The minimal polynomial of the XXZ model on an open chain of three sites

Each site has a spin ½ with Pauli matrices X, Y, Z, and a string is a product of these. Without writing a matrix, find the lowest eigenvalue E₀ of
  (a) H = 2X₁X₂ + 2Y₁Y₂ + 2X₂X₃ + 2Y₂Y₃ + 3Z₁Z₂ + 3Z₂Z₃
  (b) H = 2X₁X₂ + 2Y₁Y₂ − 3X₂X₃ − 3Y₂Y₃ + Z₁Z₂ − 3Z₂Z₃

Bounds are rounded outwards (lower ones down, upper ones up). Percentages come from the rounded numbers as printed, and are rounded up.

(a) In H², only commuting pairs leave cross terms:
  2(2X₁X₂)(2Y₁Y₂) = −8Z₁Z₂
  2(2X₁X₂)(2X₂X₃) = 8X₁X₃
  2(2X₁X₂)(3Z₁Z₂) = −12Y₁Y₂
  2(2Y₁Y₂)(2Y₂Y₃) = 8Y₁Y₃
  2(2Y₁Y₂)(3Z₁Z₂) = −12X₁X₂
  2(2X₂X₃)(2Y₂Y₃) = −8Z₂Z₃
  2(2X₂X₃)(3Z₂Z₃) = −12Y₂Y₃
  2(2Y₂Y₃)(3Z₂Z₃) = −12X₂X₃
  2(3Z₁Z₂)(3Z₂Z₃) = 18Z₁Z₃
Multiplying on,
  H² = 34 − 8Z₁Z₂ + 8X₁X₃ − 12Y₁Y₂ + 8Y₁Y₃ − 12X₁X₂ − 8Z₂Z₃ − 12Y₂Y₃ − 12X₂X₃ + 18Z₁Z₃
  H³ = −144 + 136X₁X₂ + 136Y₁Y₂ + 136X₂X₃ + 136Y₂Y₃ + 204Z₁Z₂ + 204Z₂Z₃ − 48Z₁Z₃ − 48Y₁Y₃ − 48X₁X₃
  H⁴ = 2312 − 1120Z₁Z₂ + 544X₁X₃ − 1200Y₁Y₂ + 544Y₁Y₃ − 1200X₁X₂ − 1120Z₂Z₃ − 1200Y₂Y₃ − 1200X₂X₃ + 1224Z₁Z₃

Try H⁴ = a + bH + cH² + dH³. Four of the coefficients require
  X₁X₃: 8c − 48d = 544
  Z₁Z₃: 18c − 48d = 1224
  constant: a + 34c − 144d = 2312
  X₁X₂: 2b − 12c + 136d = −1200
The only solution is a = 0, b = −192, c = 68, d = 0, and it fits every string. No lower degree works, so the eigenvalues are exactly the roots of x⁴ − 68x² + 192x = x(x − 6)(x² + 6x − 32). The lowest root is −3 − √41 ≈ −9.4031.

Dividing out that root leaves q(x) = x³ + (−3 − √41)x² + (−18 + 6√41)x, with q(E₀) = −984 − 136√41, and the projector on the lowest level is
  q(H)/q(E₀) = (1/4)[1 − (4√41/41)X₁X₂ − (4√41/41)Y₁Y₂ − (4√41/41)X₂X₃ − (4√41/41)Y₂Y₃ + (−1/2 − 3√41/82)Z₁Z₂ + (−1/2 − 3√41/82)Z₂Z₃ + (1/2 − 3√41/82)X₁X₃ + (1/2 − 3√41/82)Y₁Y₃ + (3√41/41)Z₁Z₃].
Its trace is 8·(1/4) = 2, the number of ground states, and each coefficient in the bracket is that string's mean over them. As a check, ⟨H⟩ = 2·(−4√41/41) + 2·(−4√41/41) + 2·(−4√41/41) + 2·(−4√41/41) + 3·(−1/2 − 3√41/82) + 3·(−1/2 − 3√41/82) = −3 − √41.

(b) The cross terms are
  2(2X₁X₂)(2Y₁Y₂) = −8Z₁Z₂
  2(2X₁X₂)(−3X₂X₃) = −12X₁X₃
  2(2X₁X₂)(Z₁Z₂) = −4Y₁Y₂
  2(2Y₁Y₂)(−3Y₂Y₃) = −12Y₁Y₃
  2(2Y₁Y₂)(Z₁Z₂) = −4X₁X₂
  2(−3X₂X₃)(−3Y₂Y₃) = −18Z₂Z₃
  2(−3X₂X₃)(−3Z₂Z₃) = −18Y₂Y₃
  2(−3Y₂Y₃)(−3Z₂Z₃) = −18X₂X₃
  2(Z₁Z₂)(−3Z₂Z₃) = −6Z₁Z₃
Multiplying on,
  H² = 36 − 8Z₁Z₂ − 12X₁X₃ − 4Y₁Y₂ − 12Y₁Y₃ − 4X₁X₂ − 18Z₂Z₃ − 18Y₂Y₃ − 18X₂X₃ − 6Z₁Z₃
  H³ = 138 + 128X₁X₂ + 128Y₁Y₂ − 240X₂X₃ − 240Y₂Y₃ + 70Z₁Z₂ − 222Z₂Z₃ + 6Z₁Z₃ − 24Y₁Y₃ − 24X₁X₃
  H⁴ = 2688 − 392Z₁Z₂ − 864X₁X₃ + 80Y₁Y₂ − 864Y₁Y₃ + 80X₁X₂ − 1848Z₂Z₃ − 1848Y₂Y₃ − 1848X₂X₃ − 432Z₁Z₃

Try H⁴ = a + bH + cH² + dH³. Four of the coefficients require
  X₁X₃: −12c − 24d = −864
  Z₁Z₃: −6c + 6d = −432
  constant: a + 36c + 138d = 2688
  X₁X₂: 2b − 4c + 128d = 80
The only solution is a = 96, b = 184, c = 72, d = 0, which fits every string and gives x⁴ − 72x² − 184x − 96 = (x + 2)(x³ − 2x² − 68x − 48). At x = −6.88 − u, x³ − 2x² − 68x − 48 is −(u³ + 22.64u² + 101.5232u + 0.489…), which has no zero for u ≥ 0, and at x = −6.87 it has the other sign, about 0.52. The factor x + 2 vanishes at −2. So the lowest root lies between −6.88 and −6.87.

For comparison, take the state (unnormalized, with Z = 1 on ↑):
  3|↑↓↓⟩ − 2|↓↑↓⟩ − |↓↓↑⟩ on sites 1, 2 and 3, with ⟨X₁X₂⟩ = ⟨Y₁Y₂⟩ = ⟨Z₁Z₂⟩ = −6/7, ⟨X₂X₃⟩ = ⟨Y₂Y₃⟩ = ⟨Z₂Z₃⟩ = 2/7
This gives ⟨H⟩ = 2·(−6/7) + 2·(−6/7) − 3·(2/7) − 3·(2/7) − 6/7 − 3·(2/7) = −48/7 ≤ −6.8571. So −6.88 ≤ E₀ ≤ −6.87, and that state misses at most 0.34% of E₀.